Density-matrix conditions for an 11-site piece of the triangular lattice in the extended Hubbard model

The sites, with one orbital each, lie on a triangular grid:

 1   2   3       4   5
       6   7   8       9
                10  11

The 13 nearest-neighbour bonds are 1–2–3, 4–5, 6–7–8, 10–11, 2–6, 3–6, 3–7, 4–8, 5–9, 8–10 and 9–11. The Hamiltonian is H = −t Σ hᵢⱼ + U Σ nᵢ↑nᵢ↓ + V Σ (nᵢ − 1)(nⱼ − 1), where hᵢⱼ = Σσ (c†ᵢσ cⱼσ + h.c.) hops along a bond. Here t = −1, U = 2 and V = 1 on the bonds, so energies are in units of |t|.

We bound E₀, the lowest energy of this finite lattice model with six electrons and any spin, by minimizing ⟨H⟩ under conditions that every two-electron density matrix obeys. The dual solutions are verified in interval arithmetic.

Bounds are rounded outwards (lower ones down, upper ones up). Gaps, gains and their percentages come from the printed numbers, and those marked ≤ are rounded up.

The one-electron levels are −2.205, −1.760, −1.190, −1 (twice), −0.426, 0.607, 1, 1.207, 2.020 and 2.746, so six free electrons close a shell below a gap of 0.190. The best determinant found, which breaks spin symmetry with |n↑ − n↓| up to 0.41, gives E₀ ≤ −7.9039 and a Lanczos vector of spin 0 over 27,225 determinants gives E₀ ≤ −8.1838, a correlation energy of 0.2799.

Averaged over spin rotations and the four permutations of the sites that preserve H, the one- and two-electron density matrices have 1645 distinct entries, which fix ⟨H⟩ and are tied by ⟨Σnᵢ⟩ = 6 and ⟨c†c(Σnᵢ − 6)⟩ = 0. Condition D asks for ⟨A†A⟩ ≥ 0 for every combination A of products cc, which gives blocks of 66 singlet and 55 triplet pairs. Alone, it lets all 15 electron pairs take the ground state of two electrons with the one-body terms divided by 5, after the products of charges are expanded. That energy is at least −1.7956 for a singlet and −1.7915 for a triplet, so E₀ ≥ 13 + 15×(−1.7956) = −13.9340. This puts 4.05 electrons in one orbital.

Q does the same for c†c†, and G for c†c less a constant, with 121 charge and 121 spin operators. T1 and T2 ask for ⟨A†A + AA†⟩ ≥ 0 with A made of ccc or of c†cc, in which three-electron terms cancel. Here their terms lie on at most two sites or on one of the 16 connected triples. Symmetry splits the blocks further.

conditions | largest block | seconds | E₀ ≥ | gap/correlation energy
DQ | 40 | 2.0 | −9.879 | 606%
DG | 69 | 3.7 | −8.285 | 36%
DQG | 69 | 5.6 | −8.2696 | 31%
DQG + T1 | 77 | 5.9 | −8.2671 | 30%
DQG + T2 terms within a bond | 69 | 3.9 | −8.2696 | 31%
DQG + T2 terms on any two sites | 191 | 7.1 | −8.2686 | 30%
DQG + T1 + T2 | 239 | 11 | −8.2524 | 25%

The optima found violate the missing conditions by these lowest eigenvalues, for A with a unit vector of coefficients over distinct products of spin orbitals.

optimum | Q (singlet, triplet) | G (charge, spin) | T1 (spin ½, 3/2) | T2 (spin ½, 3/2)
D | −1.8, −1.8 | −5.0, −8.1 | −1.6, −0.66 | −4.2, −4.2
DQ | imposed | −1.5, −0.24 | −0.47, −0.26 | −1.1, −0.19
DG | −0.076, −0.0064 | imposed | −0.028, ≥ 0 | −0.026, −0.0014
DQG | imposed | imposed | −0.0090, ≥ 0 | −0.0075, −0.0021
DQG + T1 | imposed | imposed | imposed | −0.0061, −0.0019

A most violated T2 operator at the DQG optimum has 6%, 62% and 32% of its weight on one, two and three sites. Of the 0.0172 that T1 and T2 gain together, T1 alone brings 15% and T2 within bonds 0%. Taking one block out of DQG lowers its unrounded bound by 1.510 for G's charge block, 0.124 for D's singlets, 0.121 for D's triplets, 0.102 for G's spin block and 0.014 for Q's singlets, and by under 0.001 for Q's triplets. Some of the uncertified optimal moments compare with the symmetry-averaged trial state's as follows.

moment | DQ | DQG | all five | trial state
⟨n₁⟩ | 0.107 | 0.194 | 0.198 | 0.206
⟨n₂⟩ | 0.730 | 1.016 | 1.029 | 1.120
⟨n₃⟩ | 0.670 | 0.392 | 0.380 | 0.309
⟨n₄⟩ | 0.441 | 0.363 | 0.359 | 0.308
⟨n₅⟩ | 0.519 | 0.539 | 0.541 | 0.546
⟨n₁↑n₁↓⟩ | 0.000 | 0.003 | 0.003 | 0.006
⟨n₂↑n₂↓⟩ | 0.001 | 0.229 | 0.237 | 0.294
⟨n₃↑n₃↓⟩ | 0.001 | 0.008 | 0.011 | 0.011
⟨n₄↑n₄↓⟩ | 0.003 | 0.009 | 0.011 | 0.013
⟨n₅↑n₅↓⟩ | 0.003 | 0.022 | 0.023 | 0.026
⟨h₁₂⟩ | −0.534 | −0.865 | −0.877 | −0.939
⟨h₂₃⟩ | −0.454 | −0.961 | −0.968 | −1.029
⟨h₃₆⟩ | −0.649 | 0.386 | 0.414 | 0.592
⟨h₃₇⟩ | −0.447 | −0.633 | −0.634 | −0.612
⟨h₄₅⟩ | −0.692 | −0.557 | −0.557 | −0.465
⟨S₁·S₂⟩ | −0.0003 | −0.062 | −0.066 | −0.082
⟨S₂·S₃⟩ | −0.002 | −0.108 | −0.105 | −0.113
⟨S₃·S₆⟩ | 0.001 | −0.038 | −0.035 | −0.050
⟨S₃·S₇⟩ | −0.007 | −0.039 | −0.041 | −0.038
natural occupation 2 | 1.100 | 1.895 | 1.899 | 1.959
natural occupation 3 | 1.006 | 1.578 | 1.599 | 1.871
natural occupation 4 | 0.994 | 0.267 | 0.261 | 0.114
natural occupation 5 | 0.864 | 0.199 | 0.173 | 0.042

As the electron number N varies, the first three rungs give these lower bounds.

N | best determinant | trial spin | E₀ ≤ | DQ | DG | DQG | last gap/correlation energy
2 | 3.74842 | 0 | 3.62466 | 3.62465 | 3.62465 | 3.62465 | ≤0.01%
3 | 0.010 | 1/2 | −0.129 | −0.263 | −0.164 | −0.153 | 17%
4 | −3.250 | 0 | −3.548 | −3.875 | −3.573 | −3.569 | 7.0%
5 | −5.830 | 1/2 | −6.085 | −7.078 | −6.183 | −6.161 | 30%
6 | −7.9039 | 0 | −8.1838 | −9.879 | −8.285 | −8.2696 | 31%
7 | −9.552 | 1/2 | −9.813 | −11.988 | −10.002 | −9.977 | 63%
8 | −10.862 | 1 | −11.136 | −13.554 | −11.312 | −11.285 | 54%